Bosons with attraction between neighbours on the square lattice at filling 1

Each site of the infinite square lattice holds any number of bosons, n = b†b. A site has 4 neighbours.
H = −Σ_⟨ij⟩ K_ij − Σ_⟨ij⟩ n_i n_j + Σ u_i, with K_ij = b_i†b_j + h.c. and u = 15n(n − 1).
Bound e, the lowest energy per site at mean density ⟨n⟩ = 1.

Bounds and percentage ranges are rounded outwards (lower ends down, upper ends up). Gaps and other percentages come from the printed numbers.

Anderson's bound writes H as a sum of overlapping cluster Hamiltonians h, each at least its lowest level. Single bonds need no chemical potential here. Each h conserves N = Σ n, so small N can be diagonalized (levels at or near the minimum are rounded down, to certified floors). For the tail of large N, h is bounded by a sum of one-site floors, since ±K_ij ≤ n_i + n_j, and 2n_i n_j ≤ n_i² + n_j².
A bond has h = −K₁₂ − n₁n₂ + ¼(u₁ + u₂). On |1, 1⟩, |2, 0⟩ (symmetrized) it is [−1, −2; −2, 15/2]. For N = 0…2 the lowest levels are 0, −1, −1.4471. For whole n the floor is 3.25n² − 4.75n ≥ 5n − 6.5 on each end, so h ≥ 5N − 13, which is at least 2 from N = 3 on. So e ≥ 2 × (−1.4471) ≥ −2.895.

For the star of bonds around a site, let h be 0.8u − 8.63n at the centre, plus the mean of 0.2u + 1.56n − 2K − 2n n_centre over its 4 neighbours. For N = 0…9 the lowest levels are 0, −8.74, −9.063, −9.292, −9.419, −9.4231, −8.425, −7.245, −5.88, −4.287. For whole n the floor is 11n² − 22.63n ≥ 1.6n − 13.23 on the centre and 0.5n² − 0.86n ≥ 1.6n − 2.92 on each of 4 tips, so h ≥ 1.6N − 24.91, which is at least −8.91 from N = 10 on. The stars add up to H with u replaced by u − 7.07n, so e ≥ 7.07 − 9.4231 ≥ −2.354.

Trial states bound e from above. The best Gutzwiller product of one-site states that was found has n = 1. On-site energy 0, neighbours' interaction −2 and hopping 0 give e ≤ −2.000. Products of clusters of 2 sites, holding 1/4 of the bonds, give −2.064. Those of 4 sites, holding 1/2 of the bonds, give −2.130. A pair gas starts from n = 1 everywhere, with energy −2. Exciting a bond to (|2, 0⟩ + |0, 2⟩)/√2 costs Δ = 31, with matrix element τ = 2. Let ψ be the square root of a distribution that excites disjoint bonds with weight y² each, y = 0.063. As ψ ≥ 0 and no off-diagonal element of H is positive, other hops can be dropped, and a bond that is excited with probability w adds at most w(Δ − 2τ/y). The monomer–dimer recursion gives w ≥ 0.003862. With 2 bonds per site that adds at most −0.250, so e ≤ −2.250.

In the table, a cluster's bonds first have equal weights within a class, each with its share of its ends. Then each u, n, K_ij and n_i n_j gets its own weight. The chemical potential is optimized for every entry. Sectors up to the listed N are certified one by one, on symmetric states, which hold the lowest level by Perron–Frobenius. A double star is a bond and every bond that touches it. 'With all neighbours' adds every adjacent site, and all bonds among them. Gaps from the reweighted bounds to −2.250 are relative to T = 0.490, the size of the retained hopping energy in the pair gas.
clusters | sites | N ≤ | states in the largest sector | e ≥ (equal) | e ≥ (reweighted) | gap | seconds
bonds | 2 | 24 | 13 | −2.895 | −2.895 | 132% | 0.08
4-rings | 4 | 8 | 29 | −2.519 | −2.519 | 55% | 0.04
stars | 5 | 9 | 71 | −2.428 | −2.354 | 21% | 0.1
two 4-rings on one bond | 6 | 11 | 1120 | −2.440 | −2.383 | 27% | 1
double stars | 8 | 17 | 11514 | −2.399 | −2.313 | 13% | 11
bonds with all neighbours | 8 | 17 | 88605 | −2.393 | −2.309 | 12% | 110

Once averaged over the lattice's symmetries, a state has the same ⟨n⟩, ⟨u⟩ and ⟨K⟩ throughout each class, and reweighting exploits that. The optimum of the equally weighted bonds with all neighbours has these uncertified averages:
part | averages | its best share of the class's u or K
α: 2 sites of degree 4 | ⟨n⟩ = 1.00, ⟨u⟩ = 0.47 | 0.86
β: 2 sites of degree 1 | ⟨n⟩ = 1.00, ⟨u⟩ = 0.18 | 0.02
γ: 4 sites of degree 2 | ⟨n⟩ = 1.00, ⟨u⟩ = 0.38 | 0.12
1 bond α–α | ⟨K⟩ = 0.30 | 0.29
2 bonds α–β | ⟨K⟩ = 0.42 | 0.21
4 bonds α–γ | ⟨K⟩ = 0.37 | 0.47
2 bonds γ–γ | ⟨K⟩ = 0.51 | 0.03
After reweighting, ⟨u⟩ = 0.37 on sites and ⟨K⟩ = 0.34 on bonds. Leaving the weights of n, of u or of the bonds unoptimized gives −2.328, −2.381 or −2.372. With all weights free, also making equivalent sites agree on every P(n) up to n = 4 adds nothing visible. At the reweighted optimum (−2.309) the 8-site cluster has N = 8. Thus −2.309 ≤ e ≤ −2.250, and the Gutzwiller bound is too high by 51% to 64% of T.

With the hopping scaled by s, using reweighted stars:
s | e ≥ | Gutzwiller e ≤ | its largest |⟨b⟩|
1/4 | −2.018 (limited by the tail) | −2.000 | 0
1/2 | −2.076 | −2.000 | 0
3/4 | −2.184 | −2.000 | 0
5/4 | −2.597 | −2.000 | 0
3/2 | −2.922 | −2.100 | 0.47
2 | −3.827 | −2.858 | 0.71
As e is concave in s, the true hopping energy at s = 1 is at least (−2.922 + 2.25)/0.5 = −1.344 and at most (−2.25 + 2.076)/0.5 = −0.348.